The best order of 8 unequal ions in a linear harmonic trap

8 classical particles move on the x axis: 7 of kind A (charge q = 2, trap energy x²) and 1 of kind B (charge q = 3, trap energy 1.5x²). A pair at distance r adds qq′/r. Find the order in the ground state, and enclose its energy E₀.

Bounds, including the cost of other orders, are rounded outwards (lower ones down, upper ones up), and the closest rival's energy down and its slack up. Percentages come from the printed bounds.

Clusters first. Write each trap energy as kx²/2. The k total 17, so Lagrange's identity bounds the trap energy below by Σ_pairs kk′r²/34, and each pair can be minimized alone.
pair | number | energy | best r | minimum
AA | 21 | (2/17)r² + 4/r | 2.571 | 2.3335
AB | 7 | (3/17)r² + 6/r | 2.571 | 3.5002
So E₀ ≥ 73.50. The sum of a triple's three such pair energies has the minimum (certified as below) AAA 7.810 (×35), ABA 10.290 (×21). Each pair lies in 6 triples, and dividing the total by 6 gives E₀ ≥ 81.57. The 70 clusters of 4, divided by 15, give 87.87. The 56 clusters of 5, divided by 20, give 92.79.

In a fixed order each pair energy is convex in x′ − x, so it lies above its tangent at trial positions, a constant force qq′/r². The particles then decouple. With G the net force on one from the others, minimizing kx²/2 − Gx gives E ≥ E_trial − Σ (kx − G)²/(2k) for that whole order. Take AAAABAAA at −3.226, −2.211, −1.345, −0.533, 0.384, 1.325, 2.199, 3.217. For each later particle, a row gives the distance, the pair energy and the force on that particle.
A₁ | 1.015, 3.940887, 3.8826 | 1.881, 2.126528, 1.1305 | 2.693, 1.485332, 0.5516 | 3.61, 1.66205, 0.4604 | 4.551, 0.878928, 0.1931 | 5.425, 0.737327, 0.1359 | 6.443, 0.620829, 0.0964
A₂ | 0.866, 4.618938, 5.3336 | 1.678, 2.38379, 1.4206 | 2.595, 2.312139, 0.891 | 3.536, 1.131222, 0.3199 | 4.41, 0.907029, 0.2057 | 5.428, 0.73692, 0.1358
A₃ | 0.812, 4.926108, 6.0666 | 1.729, 3.470214, 2.0071 | 2.67, 1.498127, 0.5611 | 3.544, 1.128668, 0.3185 | 4.562, 0.876808, 0.1922
A₄ | 0.917, 6.543075, 7.1353 | 1.858, 2.152853, 1.1587 | 2.732, 1.464129, 0.5359 | 3.75, 1.066667, 0.2844
B₅ | 0.941, 6.376196, 6.776 | 1.815, 3.305785, 1.8214 | 2.833, 2.117896, 0.7476
A₆ | 0.874, 4.576659, 5.2365 | 1.892, 2.114165, 1.1174
A₇ | 1.018, 3.929273, 3.8598
particle | G | kx | slack
A₁ | −6.4505 | −6.452 | 5.6×10⁻⁷
A₂ | −4.424 | −4.422 | 1.0×10⁻⁶
A₃ | −2.6814 | −2.69 | 1.8×10⁻⁵
A₄ | −1.0755 | −1.066 | 2.3×10⁻⁵
B₅ | 1.1488 | 1.152 | 1.7×10⁻⁶
A₆ | 2.6549 | 2.65 | 6.0×10⁻⁶
A₇ | 4.3941 | 4.398 | 3.8×10⁻⁶
A₈ | 6.4336 | 6.434 | 4.0×10⁻⁸
The rows' pair energies sum to 11.451881 + 12.090038 + 11.899925 + 11.226724 + 11.799877 + 6.690824 + 3.929273, and the trap adds 34.550210. The minimum for AAAABAAA is therefore in [103.6386, 103.6388].

trial for AAAABAAA | lower | upper | gap/E₀
equal spacing 0.9 from −3.15, matched to the equilibrium | 100.1 | 104.0 | 3.8%
equilibrium rounded to 0.1 | 103.04 | 103.68 | 0.62%
equilibrium rounded to 0.01 | 103.600 | 103.641 | 0.040%
equilibrium rounded to 0.001 | 103.638696 | 103.638753 | 5.5×10⁻⁵%
Measured from the final upper bound, the cluster bounds leave 29%, 21%, 15% and 10%.

The closest rival, AAAAABAA, taken at −3.23, −2.22, −1.36, −0.55, 0.24, 1.16, 2.17, 3.2, has the unbalanced forces −0.0394, −0.0113, 0.1549, −0.0984, −0.1343, 0.1186, 0.0516, −0.0216, so it can't go below its energy less its slack, 103.759 − 0.017 = 103.742. Certifying all 4 orders (up to reflection) at their equilibria, in interval arithmetic, took under 0.01 s.
rank | order | spacings | E, at least
1 | AAAABAAA | 1.01, 0.87, 0.81, 0.92, 0.94, 0.87, 1.02 | 103.638748
2 | AAAAABAA | 1.01, 0.86, 0.80, 0.79, 0.93, 1.01, 1.03 | 103.758
3 | AAAAAABA | 1.01, 0.86, 0.80, 0.78, 0.80, 0.97, 1.18 | 104.024
4 | AAAAAAAB | 1.01, 0.86, 0.80, 0.78, 0.79, 0.83, 1.09 | 104.531
The first equilibrium's energy is at most 103.638749. So 103.638748 ≤ E₀ ≤ 103.638749, and the ground state is AAAABAAA. Any inequivalent order costs at least 0.11 more, about 0.11% of E₀.